A three-state model of the dipole moment μ_z of carbonyl fluoride, bounded by hand

Carbonyl fluoride, F₂CO, is planar (yz), with C–O in that order along the twofold axis z. It has C–F = 1.32 Å, C–O = 1.17 Å and ∠FCO = 126°. Take the Coulomb Hamiltonian Ĥ of 24 electrons (8 more are frozen) in 14 orbitals: 4a₁² 2b₂² 5a₁² 6a₁² 3b₂² 1b₁² 7a₁² 1a₂² 8a₁² 4b₂² 2b₁² 5b₂² of Hartree–Fock (RHF) in cc-pVDZ, and the lowest 2 of the 4 virtual combinations closest to the STO-3G space. A is the dipole moment μ_z, Σqz over all charges q, about the centre of nuclear charge (in D).

Keep only the RHF determinant Φ and the normalized parts 2b₁² → 3b₁² of ĤΦ and 2b₁ → 3b₁ of AΦ. In that order, rounding defines a finite model. With rows separated by semicolons, the energy above Φ's, in 0.01 Eh, is
H = [0, 13, 0; 13, 96, 13; 0, 13, 55],
and A = −1.049 + 0.1B, with
B = [0, 0, 38; 0, 37, 38; 38, 38, 19].
Enclose ⟨B⟩ in the lowest eigenvector ψ of H, whose eigenvalue is E₀. Bounds are rounded outwards.

The bounds on s² and 2sΔ, and the second proof's energy U, are rounded up before they are used. Widths and the percentage come from the printed numbers.

Without its first row and column, H has Gershgorin discs that start at 96 − 13 = 83 and 55 − 13 = 42. By interlacing, its second eigenvalue is at least β = 42. The discs of B give −57 ≤ B ≤ 95. A trial vector with mean energy U and variance σ² is within an angle of ψ whose sine s obeys s² ≤ σ²/(σ² + (β − U)²). If B has mean b and variance Δ² in it, splitting ψ along and across it gives b − 2sΔ − s²(b + 57) ≤ ⟨B⟩ ≤ b + 2sΔ + s²(95 − b).

Φ itself has U = b = 0, σ² = 13² = 169 and Δ² = 38² = 1444. So s² ≤ 169/(169 + 42²) ≈ 0.0875, 2sΔ ≤ 22.5, and ⟨B⟩ lies in [−28, 31].

First-order perturbation theory gives (1, −13/96, 0/55), and 20 times that rounds to v = (20, −3, 0). Then v·v = 409, Hv = (−39, −28, −39) and Bv = (0, −111, 646), so U = −696/409 ≈ −1.70171, σ² = 3826/409 − U² ≈ 6.4587, b = 333/409 ≈ 0.814 and Δ² = 429637/409 − b² ≈ 1050. So s² ≤ 6.4587/(6.4587 + 43.702²) ≈ 0.00338, 2sΔ ≤ 3.77, and ⟨B⟩ lies in [−3.2, 5.0].

Correcting each entry but the first by its residual over H_ii − U gives (20, −3 + 33.1/97.7, 39/56.7), and 5 times that rounds to v = (100, −13, 3). Then v·v = 10178, Hv = (−169, 91, −4) and Bv = (114, −367, 3363), so U = −18095/10178 ≈ −1.777854, σ² = 36858/10178 − U² ≈ 0.46057, b = 26260/10178 ≈ 2.580 and Δ² = 11457454/10178 − b² ≈ 1119. So s² ≤ 0.46057/(0.46057 + 43.778²) ≈ 0.000241, 2sΔ ≤ 1.04, and ⟨B⟩ lies in [1.5, 3.7].

Correcting each entry but the first by its residual over H_ii − U gives (100, −13 − 67.9/97.8, 3 − 1.3/56.8), and 5 times that rounds to v = (500, −68, 15). Then v·v = 254849, Hv = (−884, 167, −59) and Bv = (570, −1946, 16701), so U = −454241/254849 ≈ −1.7823927, σ² = 812826/254849 − U² ≈ 0.012518, b = 667843/254849 ≈ 2.621 and Δ² = 283035217/254849 − b² ≈ 1104. So s² ≤ 0.012518/(0.012518 + 43.782²) ≈ 6.54×10⁻⁶, 2sΔ ≤ 0.170, and ⟨B⟩ lies in [2.45, 2.80].

A second proof needs no gap. If H + λB − L is positive, its mean in ψ gives λ⟨B⟩ ≥ L − E₀ ≥ L − U, with U = −1.78239 from the last v. Each L is just under the lowest eigenvalue of H + λB, found numerically, at the best of 12 round λ of each sign. For λ = 0.002 and L = −1.77723 that matrix is [1.77723, 13, 0.076; 13, 97.85123, 13.076; 0.076, 13.076, 56.81523]. Eliminating from the last row up, exactly but shown rounded, leaves [1.777128, 12.982509; 12.982509, 94.841794], and finally 1.777128 − 12.982509²/94.841794 ≈ 5×10⁻⁶. All pivots are positive, so ⟨B⟩ ≥ (−1.77723 + 1.78239)/0.002 = 2.58.

For λ = −0.002 and L = −1.78811 that matrix is [1.78811, 13, −0.076; 13, 97.71411, 12.924; −0.076, 12.924, 56.75011]. Eliminating from the last row up, exactly but shown rounded, leaves [1.788008, 13.017308; 13.017308, 94.77086], and finally 1.788008 − 13.017308²/94.77086 ≈ 8×10⁻⁶. All pivots are positive, so ⟨B⟩ ≤ (−1.78811 + 1.78239)/(−0.002) = 2.86.

The second proof's interval is 1.2 times narrower than the first proof's best. Together they put ⟨B⟩ in [2.58, 2.8], and this model's ⟨A⟩ in [−0.791, −0.769] D. Diagonalization (uncertified) gives E₀ = −1.78258, a second eigenvalue of 51.5 against β = 42, and ⟨B⟩ = 2.719, of whose size the width is 8.1%. With all ¹A₁ states of these orbitals, ⟨A⟩ would be −0.81; the bounds cover neither the truncation nor the rounding.